Ground state of 19 particles with the Riesz repulsion 1/r² on a cone

19 identical classical particles lie on the cone z = ρ, ρ ≤ 1 (ρ is the distance from the z axis). Each of the 171 pairs adds v = 1/r², with r the straight-line distance. Enclose the lowest energy E₀ over all configurations.

Bounds, including the cost of any other n, are rounded outwards (lower ones down, upper ones up) after allowing for numerical error, which can move even a round value. Gaps come from the printed bounds.

The tangent in r² at r = 1.45 gives v ≥ 0.95124 − 0.22622r² (rounded outwards). All points lie in a ball of squared radius 1, so Σ_pairs r² ≤ 361, and E₀ ≥ 80. A regular 19-gon at ρ = 1 has the distances 0.329, 0.649, 0.952, 1.228, 1.471, 1.674, 1.832, 1.939, 1.993. Unrounded, they give v = 9.228, 2.371, 1.104, 0.6627, 0.4619, 0.3567, 0.2981, 0.2660, 0.2517, so E₀ ≤ 285.1.

The best of 600 numerical descents (point group C1), with its particles grouped by place on the meridian, and with distances and energies from the unrounded positions:
particles | ρ | z | azimuths φ (°) | nearest r | Σv within
1 | 0 | 0 | – | 0.744 | 0
5 | 0.526 | 0.526 | 63 135 207 279 351 | 0.618 | 18.064
13 | 1 | 1 | 0 28 55 83 111 138 166 194 222 249 277 305 332 | 0.477 | 91.002
Pairs between rows add 9.032 (1 with 2), 6.500 (1 with 3), 60.690 (2 with 3). The total, verified and rounded up, gives E₀ ≤ 185.288.

Let K(x, x′) = Σ_m K_m(s, s′) cos m(φ − φ′), s being the place on the meridian. If each K_m is a positive semidefinite form in a few functions of s, then Σ_ij K, with i = j included, is a sum of squares. Subtracting it and sharing the one-body terms among the pairs gives E₀ ≥ 171 min [v − 2K(x, x′) + W(x) + W(x′)] with W = −K(x, x)/18. With functions adapted to the trial configuration above, a semidefinite program picks K at sampled positions, and the minimum is then bounded rigorously on small cells that cover all positions. Its dual, the relaxed optimum, is a pair distribution that no configuration need have. The table gives its (uncertified) particle count and mean z in zones cut midway between the rows above. Gaps are relative to 19a|v′(a)| = 166, with a = 0.478 the median nearest distance.
functions for m = 0, 1, … | relaxed optimum | lower bound | gap | seconds
4 2 1 1 | 0.83 at ≈0, 1.93 at 0.42, 16.24 at 1 | 135.5 | 30% | 5.6
5 3 2 2 1 1 | 1 at ≈0, 3.37 at 0.47, 14.63 at 1 | 165.4 | 12% | 9.0
6 5 4 3 3 2 1 1 1 | 1 at ≈0, 4.89 at 0.53, 13.11 at 1 | 181.72 | 2.1% | 12
9 7 6 5 5 4 3 3 2 2 1 1 1 | 1 at ≈0, 5.2 at 0.53, 12.8 at 1 | 185.153 | 0.081% | 18
12 9 9 8 7 6 6 5 5 4 4 3 2 2 2 1 1 1 1 | 1 at ≈0, 5.18 at 0.53, 12.82 at 1 | 185.139 | 0.090% | 37
Where the bound falls, the larger basis gained less than was lost in solving and verifying.

A harmonic costs nothing on a thin ring where its own sum vanishes. On the trial's largest row, the unrounded angles give Σ_ij cos m(φ − φ′) = 0, 3×10⁻⁸, 3×10⁻⁶, 0, 0.002, 0, 0, 0.005, 0, 2×10⁻⁵, 8×10⁻⁷, 1×10⁻⁹ for m = 1 to 12. Of the best kernel's gap of 0.135 (with shares from unrounded values), 32% is the trial's Σ_ij K, led by m = 0 (30%). Passing from sampled positions to whole cells loses 43%, and the rest is pairs above the minimum.

The number n of particles with z < 0.75 is 6 in the trial and 6.2 in the best kernel's relaxed optimum. Once n is fixed, pairs with two, one or no particles there can have separate minima. For n = 6 a new kernel gives 15 × 0.880693 + 78 × 1.097399 + 78 × 1.108046 ≥ 185.235. One more kernel is made for n = 0 to 5 together and one for n = 7 to 19 together (40 s in all), and each n takes the best bound from any kernel, the earlier ones included:
n | E, at least
0 to 3 | 193.612
4 | 190.846
5 | 187.864
6 | 185.235
7 | 186.246
8 | 188.676
9 to 19 | 190.932
Every ground state thus has n = 6, and any other n costs at least 0.95 more. In all, 185.235 ≤ E₀ ≤ 185.288, a gap of 0.032% against the tangent's 63%.